Frustrating spins 1/2 and 5/2 on a ring of 5 with one edge capped

Sites 1, 3, 6 have spin s = 1/2; sites 2, 4, 5 have spin s = 5/2. H = Σ J Sᵢ·Sⱼ over 7 bonds:
J = 2 on 2–6
J = 1 on 1–5, 1–6, 2–3, 3–4, 4–5
J = x on 1–2
As x rises from 0, bound the first point x* at which the ground state's total spin changes.

Bounds are rounded outwards (lower ones down, upper ones up), and the intercepts and slopes of the states' lines are rounded up. Percentages come from the printed bounds.

Write H = A + xB. For x ≤ 0, Lieb–Mattis applies to the sublattices {1,2,4} and {3,5,6}, of spins 1/2 + 2×5/2 = 11/2 and 2×1/2 + 5/2 = 7/2, so S = 2. Let E be the lowest energy with S = 2, and F that of the other 9 sectors. Certified diagonalization (<0.1 s) gives, at x = 0:
S | multiplets | energy ≥ | slope ⟨B⟩ ≤
0 | 8 | −13.458 | −0.651
1 | 24 | −15.256 | −0.169
2 | 37 | −16.327 | 0.927
3 | 41 | −14.951 | 0.845
4 | 36 | −12.693 | 0.902
5 | 28 | −9.487 | 1.015
The 4 sectors left out have energy ≥ −5.312.

Split B into solvable pieces:
  S₁·S₂ ≥ −(1/2)×(5/2 + 1) = −1.75
So B ≥ −1.75. By Weyl, F ≥ −15.256 − 1.75x while E's state at x = 0 gives E ≤ −16.326 + 0.927x, so x* ≥ 1.07/2.677 ≥ 0.399.

E and F are concave, so they lie above their chords and below their states' lines ⟨A⟩ + x⟨B⟩. The spin holds while one of E's lines is under F's chords, and has changed once one of F's lines is under E's chords. A coarse scan first finds the spin changed at x = 1, so start there.
x = 1: E ≥ −16.076 with line −15.252 − 0.822x, and F ≥ −16.206 (S = 1) with line −14.775 − 1.43x.
  −16.326 + 0.927x minus F's chord is −1.07 at 0 and 0.807 at 1, so x* ≥ 1×1.07/1.877 ≥ 0.57.
  −14.775 − 1.43x minus E's chord is 1.552 at 0 and −0.129 at 1, so x* ≤ 1×1.552/1.681 ≤ 0.93.
x = 0.7: E ≥ −15.937 with line −15.885 − 0.072x, and F ≥ −15.802 (S = 1) with line −14.934 − 1.239x.
  [0, 0.7] is safe: at worst, at 0.7, −15.935 < −15.802.
  −15.885 − 0.072x minus F's chord is −0.1334 at 0.7 and 0.249 at 1, so x* ≥ 0.7 + 0.3×0.1334/0.3824 ≥ 0.804.
  −14.775 − 1.43x minus E's chord is 0.161 at 0.7 and −0.129 at 1, so x* ≤ 0.7 + 0.3×0.161/0.29 ≤ 0.867.
x = 0.9: E ≥ −16.004 with line −15.467 − 0.595x, and F ≥ −16.065 (S = 1) with line −14.823 − 1.378x.
  −15.467 − 0.595x minus F's chord is −0.0815 at 0.7 and 0.0625 at 0.9, so x* ≥ 0.7 + 0.2×0.0815/0.144 ≥ 0.813.
  −14.823 − 1.378x minus E's chord is 0.1494 at 0.7 and −0.0592 at 0.9, so x* ≤ 0.7 + 0.2×0.1494/0.2086 ≤ 0.844.
x = 0.83: E ≥ −15.969 with line −15.621 − 0.417x, and F ≥ −15.97 (S = 1) with line −14.86 − 1.336x.
  −15.621 − 0.417x minus F's chord is −0.1109 at 0.7 and 0.00289 at 0.83, so x* ≥ 0.7 + 0.13×0.1109/0.11379 ≥ 0.8266.
  −14.86 − 1.336x minus E's chord is 0.00012 at 0.83 and −0.0584 at 0.9, so x* ≤ 0.83 + 0.07×0.00012/0.05852 ≤ 0.8302.
x = 0.828: E ≥ −15.9676 with line −15.626 − 0.4124x, and F ≥ −15.967 (S = 1) with line −14.8615 − 1.3349x.
  [0.7, 0.828] is safe: at worst, at 0.828, −15.9674 < −15.9670.
  −15.626 − 0.4124x minus F's chord is −0.0004672 at 0.828 and 0.001708 at 0.83, so x* ≥ 0.828 + 0.002×0.0004672/0.0021752 ≥ 0.8284.
  −14.8615 − 1.3349x minus E's chord is 0.0008028 at 0.828 and −0.000467 at 0.83, so x* ≤ 0.828 + 0.002×0.0008028/0.0012698 ≤ 0.8293.

So 0.8284 ≤ x* ≤ 0.8293. The width is 0.11% of the lower end, and Weyl's bound reached 48% of that end. To first order in x, S = 1 would cross at (−15.256 + 16.327)/(0.927 + 0.169) ≈ 0.977. Classical spins start to cant near 0.494. Further diagonalization finds a ground state with S = 1 at x = 0.831, 1, 1.5, 2, 3, 5 and 10.